Choosing moments to bound the energy of a 14-dot piece of the square lattice in the extended Hubbard model

The dots, with one orbital each, lie on a square grid:

 1   2   3   4   5
 6   7   8       9
10  11  12  13  14

The 18 nearest-neighbour bonds are 1–2–3–4–5, 6–7–8, 10–11–12–13–14, 1–6, 2–7, 3–8, 5–9, 6–10, 7–11, 8–12 and 9–14. The Hamiltonian is H = −t Σ hᵢⱼ + U Σ nᵢ↑nᵢ↓ + Σ Vᵢⱼnᵢnⱼ, where hᵢⱼ = Σσ (c†ᵢσ cⱼσ + h.c.) hops along a bond. Here t = 1 and U = 8, so energies are in units of t. The last sum has each pair of dots once. At r spacings apart, Vᵢⱼ is 3/r rounded to 0.01.

E₀ is the lowest energy of this finite lattice model with 12 electrons. Which of eight families of constraints raise a lower bound on it most?

Bounds are rounded outwards (lower ones down, upper ones up). Unless stated otherwise, gaps and percentages come from the printed numbers.

The one-electron levels are ±2.888, ±1.877, ±1.732, ±1.414, ±1, ±0.369 and 0 (twice), so 12 free electrons close a shell below a gap of 0.369, at a total of −18.56. With the interaction, the best determinant found, which breaks spin symmetry with |n↑ − n↓| up to 0.83, gives E₀ ≤ 94.561, and a matrix-product state of bond dimension 200 gives E₀ ≤ 93.153. Their difference, 1.408, serves as the correlation energy.

A ground state makes the matrix ⟨A†B⟩ positive semidefinite for A, B in any list of operators, and has ⟨A†(Σnᵢ − 12)⟩ = 0, so the least ⟨H⟩ under these conditions is a lower bound. The first list has 1, cᵢσ, nᵢ, nᵢ↑nᵢ↓, cᵢ↑cᵢ↓, the spins Sᵢ and their adjoints. Averaging over spin rotations and the symmetry (1↔10, 2↔11, 3↔12, 4↔13, 5↔14) leaves 370 unknown moments, and the bound is 84.172. No state has the optimal moments found. They make dot 5 empty, single and double with probabilities p₀ = 0.0000, p₁ = 0.9997 and p₂ = 0.0003, for which Cauchy–Schwarz limits √(⟨h₄₅⟩² + ⟨h₅₉⟩²) to √(8p₁)(√p₀ + √p₂) = 0.05, yet they have √(1.275² + 1.230²) = 1.77.

At dot 2 the equations of motion are
  [c₂↑, H] = −c₁↑ − c₃↑ − c₇↑ + 8n₂↓c₂↑ + φc₂↑,
  [n₂↓c₂↑, H] = 8n₂↓c₂↑ + φn₂↓c₂↑ − (n₂↓c₁↑ − S⁻₂c₁↓ + c†₁↓c₂↑c₂↓) − (n₂↓c₃↑ − S⁻₂c₃↓ + c†₃↓c₂↑c₂↓) − (n₂↓c₇↑ − S⁻₂c₇↓ + c†₇↓c₂↑c₂↓),
where φ = 3n₁ + 3n₃ + 3n₇ + 2.12n₆ + … is the potential of the other dots.
They suggest some of these eight candidates, each taken together with adjoints, spin-rotated images and i ↔ j:
- Hubbard operators: nᵢ↓cᵢ↑ on the 14 dots
- bond hops: c†ᵢσ cⱼσ′ on the 18 bonds
- spin-dressed electrons: Sᶻᵢcⱼ↑ + S⁻ᵢcⱼ↓ on the 18 bonds
- pair-dressed holes: c†ⱼ↓cᵢ↑cᵢ↓ on the 18 bonds
- spin-dressed Hubbard operators: Sᶻᵢ(nⱼ↓ − ½)cⱼ↑ + S⁻ᵢ(nⱼ↑ − ½)cⱼ↓ on the 18 bonds
- two-site density matrices: ρ ⪰ 0 on the 18 bonds
- three-site density matrices: ρ ⪰ 0 on the 31 connected triples
- stationarity conditions: ⟨[H, A†B]⟩ = 0, true of any eigenstate, for A and B of the form cᵢ↑ or nᵢ↓cᵢ↑

Each round tries every candidate left. The table gives the share of the remaining gap that it closes, and the best is kept. A row ends when its family is kept, and too large means over 3500 moments. Nothing tried in round 5 reaches 2%, so we stop there. Figures for sets whose bounds aren't printed use unrounded values.

candidate | round 1 | round 2 | round 3 | round 4 | round 5
Hubbard operators | 58% | 21% | 26% | 22%
bond hops | 67%
spin-dressed electrons | 1% | 27%
pair-dressed holes | 31% | 7% | 13% | 8% | too large
spin-dressed Hubbard operators | 0.5% | 0% | 4% | 12% | too large
two-site density matrices | 26% | 2% | 4% | 0% | 0%
three-site density matrices | 60% | 27% | 27%
stationarity conditions | 0% | 0.4% | 0.4% | 0.4% | 0.4%

round | added | moments | largest block | seconds for the kept set | E₀ ≥ | gap/correlation energy
1 | bond hops | 1022 | 38 | 1.1 | 90.157 | 213%
2 | spin-dressed electrons | 1504 | 38 | 2.0 | 90.956 | 156%
3 | three-site density matrices | 2444 | 38 | 7.0 | 91.552 | 114%
4 | Hubbard operators | 2680 | 38 | 9.4 | 91.904 | 89%

The spin-dressed electrons work together with the bond hops: they raise the bound by 0.063 in round 1, but by 0.799 in round 2. Once the bond hops are in, the gain from three-site density matrices falls from 5.431 to 0.797. Leaving one family out of the final set multiplies its gap by 1.39 (bond hops), 1.36 (spin-dressed electrons), 1.30 (three-site density matrices) and 1.28 (Hubbard operators).

Here are some uncertified moments of the optima found, beside the symmetry-averaged trial state's. Some spin correlations are left out.

moment | round 1 | round 2 | round 4 | trial state
⟨n₁⟩ | 1.080 | 1.105 | 1.127 | 1.100
⟨n₂⟩ | 0.804 | 0.795 | 0.803 | 0.848
⟨n₃⟩ | 0.803 | 0.802 | 0.820 | 0.867
⟨n₄⟩ | 0.866 | 0.869 | 0.888 | 0.916
⟨n₅⟩ | 1.116 | 1.126 | 1.122 | 1.111
⟨n₆⟩ | 0.846 | 0.836 | 0.847 | 0.887
⟨n₇⟩ | 0.479 | 0.432 | 0.351 | 0.230
⟨n₁↑n₁↓⟩ | 0.118 | 0.145 | 0.169 | 0.143
⟨n₂↑n₂↓⟩ | 0.028 | 0.028 | 0.045 | 0.051
⟨n₃↑n₃↓⟩ | 0.030 | 0.033 | 0.052 | 0.058
⟨n₄↑n₄↓⟩ | 0.031 | 0.033 | 0.046 | 0.047
⟨n₅↑n₅↓⟩ | 0.149 | 0.158 | 0.163 | 0.151
⟨n₆↑n₆↓⟩ | 0.029 | 0.031 | 0.045 | 0.047
⟨n₇↑n₇↓⟩ | 0.005 | 0.004 | 0.009 | 0.005
⟨h₁₂⟩ | 0.971 | 0.910 | 0.886 | 0.802
⟨h₁₆⟩ | 0.959 | 0.939 | 0.944 | 0.908
⟨h₂₃⟩ | 0.905 | 0.853 | 0.860 | 0.868
⟨h₂₇⟩ | 0.770 | 0.700 | 0.639 | 0.557
⟨h₃₄⟩ | 0.909 | 0.872 | 0.849 | 0.757
⟨h₃₈⟩ | 0.810 | 0.779 | 0.732 | 0.635
⟨h₄₅⟩ | 1.034 | 1.011 | 1.010 | 0.964
⟨S₁·S₂⟩ | – | −0.250 | −0.265 | −0.261
⟨S₁·S₆⟩ | – | −0.285 | −0.308 | −0.339
⟨S₂·S₃⟩ | – | −0.209 | −0.220 | −0.281
⟨S₂·S₇⟩ | – | −0.083 | −0.056 | −0.021
⟨S₃·S₄⟩ | – | −0.246 | −0.274 | −0.266
⟨S₃·S₈⟩ | – | −0.103 | −0.075 | −0.026

With the multipliers checked in interval arithmetic, the families kept give 91.904 ≤ E₀ ≤ 93.153. For other values of U, here is the bracket with the first list and Hubbard operators, and the share of it that one more family closes.

U | 1 | 2 | 4 | 16
E₀ ≤ | 70.806 | 75.679 | 84.193 | 96.623
E₀ ≥ | 68.189 | 72.880 | 81.088 | 93.251
bond hops | 70% | 72% | 67% | 26%
spin-dressed electrons | 13% | 10% | 4% | 37%
pair-dressed holes | 4% | 3% | 0.4% | 3%
spin-dressed Hubbard operators | 5% | 4% | 2% | 19%
two-site density matrices | 41% | 36% | 24% | 27%
three-site density matrices | 82% | 76% | 56% | 55%
stationarity conditions | 0% | 0% | 0% | 0%